Weighted clusters for the spin-1/2 XXZ model on the star lattice with centred dodecagons, J = (1, 1, 1), Δ = 2

Spins 1/2 sit on the infinite star lattice with centred dodecagons. Its 2D cell has seven sites (A, B1 to B6), and B5(1,−1) is B5 shifted by (1,−1) cells. Each cell's 21 bonds form three symmetry classes:
class 1, J₁ = 1: B1–B2, B1–B3, B2–B3, B4–B5, B4–B6, B5–B6 (making triangles)
class 2, J₂ = 1: B1–B5(1,−1), B2–B4, B3–B6(1,0) (making dimers)
class 3, J₃ = 1: A–B1(0,1), A–B1(−1,1), A–B2, A–B2(0,1), A–B3, A–B3(−1,1), A–B4, A–B4(0,1), A–B5, A–B5(1,0), A–B6(1,0), A–B6(0,1) (spokes, making a connected net)
H = Σ J (SˣᵢSˣⱼ + SʸᵢSʸⱼ + Δ SᶻᵢSᶻⱼ) counts each bond once, with Δ = 2 and ħ = 1. Bound the ground-state energy per site, e.

Bounds are rounded outwards (lower ones down, upper ones up). Unless stated otherwise, gaps and percentages come from the printed numbers.

Let t₁, t₂, t₃ be the means of ⟨SˣSˣ + SʸSʸ⟩ over each class and z₁, z₂, z₃ those of ⟨SᶻSᶻ⟩ over each class. Then e = (6/7)t₁ + (3/7)t₂ + (12/7)t₃ + (12/7)z₁ + (6/7)z₂ + (24/7)z₃. One bond splits by its total Sᶻ, with levels −1, 0, 0.5. Term by term, e ≥ −3 × 1 = −3.0000.

Any state bounds e from above. These repeat a unit along the given cell vectors, perhaps with commuting or disjoint gates on top, so that interval arithmetic can evaluate them on the infinite lattice.
optimized unit | repeated by | e ≤
28 unentangled spins | (2,−4) (1,0) | −0.5003
seven spins with 21 commuting gates exp(−iθSᶻSᶻ), one a bond, in local axes | (1,0) (0,1) | −0.6556
one 14-site cluster | (1,0) (1,−2) | −0.6593
one 14-site cluster joined by two 4-site gates | (1,0) (1,−2) | −0.6781

For Anderson's cluster bound, spread one cell's total couplings, 6 for t₁, 3 for t₂, 12 for t₃, 12 for z₁, 6 for z₂ and 24 for z₃, over the matching terms in a cluster, to make an operator W. Averaged over its symmetry copies, ⟨W⟩ = 7e in the ground state, so e ≥ λ/7 for its lowest eigenvalue λ. The weights can be tuned, and other terms added with weights that cancel over equivalent places, since neither changes that average. These are six of 50 clusters tried with tuned weights, each the best trade-off of bound and simplicity in its size range, except V, picked as a weaker contrast:
I, B1 with its five neighbours: B1, B5(1,−1), B2, B3, A(0,−1), A(1,−1)
II, a class-2 bond with its six neighbours: B1, B5(1,−1), A(0,−1), A(1,−1), B2, B3, B4(1,−1), B6(1,−1)
III, a triangle with seven of its 13 neighbours: B1, B2, A(0,−1), B3, B4, B5(1,−1), A, A(1,−1), B6, B6(1,−1)
IV, a triangle with nine of its 13 neighbours: B1, B2, A(0,−1), B3, B4, B5(1,−1), A, A(1,−1), B6, B6(1,−1), B3(−1,0), B3(0,−1)
V, a class-2 bond with its six neighbours and four further sites: B1, B5(1,−1), A(0,−1), A(1,−1), B2, B3, B4(1,−1), B6(1,−1), B4, B3(0,−1), B6(1,0), B2(1,−1)
VI, a triangle with eleven of its 13 neighbours: B1, B2, A(0,−1), B3, B4, B5(1,−1), A, A(1,−1), B6, B6(1,−1), B3(−1,0), B3(0,−1), B1(−1,0), B2(0,−1)

The table has certified lower bounds on e, with the number of free weights in brackets. The gap is from a row's best bound to the best trial state's energy, relative to that energy's magnitude, 0.6781.
cluster | sites | bonds by class | equal weights | tuned weights | added pair terms | added four-site terms | gap | seconds
I | 6 | 3+1+6 | −1.1196 | −0.8636 (6) | none free | −0.8632 (10) | 27% | 0.2
II | 8 | 6+1+8 | −1.1860 | −0.8558 (4) | none free | −0.8541 (7) | 26% | 0.4
III | 10 | 5+2+12 | −0.9985 | −0.8351 (14) | −0.8288 (24) | not run | 22% | 0.7
IV | 12 | 5+4+14 | −1.0213 | −0.8083 (18) | −0.7992 (38) | not run | 18% | 3
V | 12 | 6+5+12 | −0.9249 | −0.8253 (8) | −0.8141 (14) | not run | 20% | 2
VI | 14 | 7+4+16 | −0.9702 | −0.7925 (22) | −0.7774 (60) | not run | 15% | 23
On VI, tuned weights close 61% of the gap from −0.9702 and added pair terms 5.2%.

Number the sites of V from 1 to 12. Each row's terms share its weight evenly.
for | terms | equal weight | mean in a ground state of that W | tuned weight
t₁ | 1–5, 1–6, 2–7, 2–8 | 4 | −0.006 | 4.78
t₁ | 5–6, 7–8 | 2 | −0.478 | 1.22
t₂ | 1–2 | 0.6 | 0.043 | 1.96
t₂ | 5–9, 6–11, 7–12, 8–10 | 2.4 | −0.039 | 1.04
t₃ | 1–3, 1–4, 2–3, 2–4 | 4 | −0.133 | 6.09
t₃ | 3–5, 3–8, 4–6, 4–7 | 4 | −0.052 | 3.3
t₃ | 3–9, 3–10, 4–11, 4–12 | 4 | −0.136 | 2.61
z₁ | 1–5, 1–6, 2–7, 2–8 | 8 | −0.002 | 9.55
z₁ | 5–6, 7–8 | 4 | −0.238 | 2.45
z₂ | 1–2 | 1.2 | 0.206 | 3.85
z₂ | 5–9, 6–11, 7–12, 8–10 | 4.8 | −0.001 | 2.15
z₃ | 1–3, 1–4, 2–3, 2–4 | 8 | −0.200 | 13.37
z₃ | 3–5, 3–8, 4–6, 4–7 | 8 | −0.020 | 7.37
z₃ | 3–9, 3–10, 4–11, 4–12 | 8 | −0.207 | 3.26
Equal weights let z₃ be −0.207 on 3–9 but −0.020 on the equivalent 3–5. Tuning gives these two terms the weights 0.82 and 1.8, and both means become −0.071 in a mixture of the tuned W's lowest states. For total Sᶻ = 0, 1, 2, 3, 4, W's lowest levels are −5.7767, −5.7769, −5.7758, −4.7863, −2.7123, and no other sector goes below the least of them. With these rounded weights, interval Cholesky factorization proves W ≥ −5.7769, so e ≥ −0.8253.

That optimum still tells apart operators that the lattice makes equivalent. Added terms equalize the sets (a) and (b) in turn, each the best of up to four tried, using four of the six further free weights.
set | added terms | mean just before its turn | weight
(a) | SˣSˣ + SʸSʸ on 1–7, 1–8, 2–5, 2–6 | 0.041 | 0.21
(a) | SˣSˣ + SʸSʸ on 1–9, 1–11, 2–10, 2–12 | 0.081 | 0.47
(a) | SˣSˣ + SʸSʸ on 5–11, 6–9, 7–10, 8–12 | −0.061 | −0.68
(b) | Sᶻ₁Sᶻ₇, Sᶻ₁Sᶻ₈, Sᶻ₂Sᶻ₅, Sᶻ₂Sᶻ₆ | 0.029 | −0.25
(b) | Sᶻ₁Sᶻ₉, Sᶻ₁Sᶻ₁₁, Sᶻ₂Sᶻ₁₀, Sᶻ₂Sᶻ₁₂ | 0.057 | 0.64
(b) | Sᶻ₅Sᶻ₁₁, Sᶻ₆Sᶻ₉, Sᶻ₇Sᶻ₁₀, Sᶻ₈Sᶻ₁₂ | −0.022 | −0.39
The 14 earlier weights are now 4.72, 1.28, 1.46, 1.54, 5.01, 3.8, 3.19, 9.73, 2.27, 2.62, 3.38, 11.14, 8.58, 4.28. With this rounding, W ≥ −5.7001, so e ≥ −0.8143, a gain of 0.011. With unrounded weights, the two steps bring 77% and 23% of the gain. The table's −0.8141 comes from a separate certificate, with all 14 free weights tuned to seven decimals.

The best lower bound is the table's entry for VI with added pair terms, whose certificate isn't printed. So −0.7774 ≤ e ≤ −0.6781, which is 0.1778 to 0.2771 below the unentangled state's −0.5003.
uncertified mean | optimum of cluster VI | best trial state | difference × coefficient in e
t₁ | −0.1472 | −0.1426 | 0.0039
t₂ | −0.1965 | −0.0979 | 0.0423
t₃ | −0.0790 | −0.0456 | 0.0573
z₁ | −0.0778 | −0.0740 | 0.0065
z₂ | −0.0984 | −0.0682 | 0.0259
z₃ | −0.0623 | −0.0731 | −0.0370
The last column adds up to 0.0989, which differs from cluster VI's gap of 0.0993 owing to rounding.

Retuning cluster IV, without added terms, at other values of Δ gives these bounds, beside some of its uncertified means:
Δ | e ≥ | z₁ | z₂ | z₃
0.5 | −0.5020 | −0.07 | −0.08 | −0.05
1 | −0.5980 | −0.08 | −0.08 | −0.06
1.5 | −0.7006 | −0.08 | −0.08 | −0.06
2.5 | −0.9197 | −0.08 | −0.08 | −0.07
3 | −1.0337 | −0.08 | −0.08 | −0.07
4 | −1.2671 | −0.08 | −0.08 | −0.08
Used as a trial state at another Δ, the original ground state has energy e + ((6/7)z₁ + (3/7)z₂ + (12/7)z₃)(Δ − 2), which can't be below that row's bound. Since e ≤ −0.6781, Δ = 4 gives (6/7)z₁ + (3/7)z₂ + (12/7)z₃ ≥ (−1.2671 + 0.6781)/2 ≥ −0.295 and Δ = 0.5 gives (6/7)z₁ + (3/7)z₂ + (12/7)z₃ ≤ (−0.5020 + 0.6781)/(−1.5) ≤ −0.117.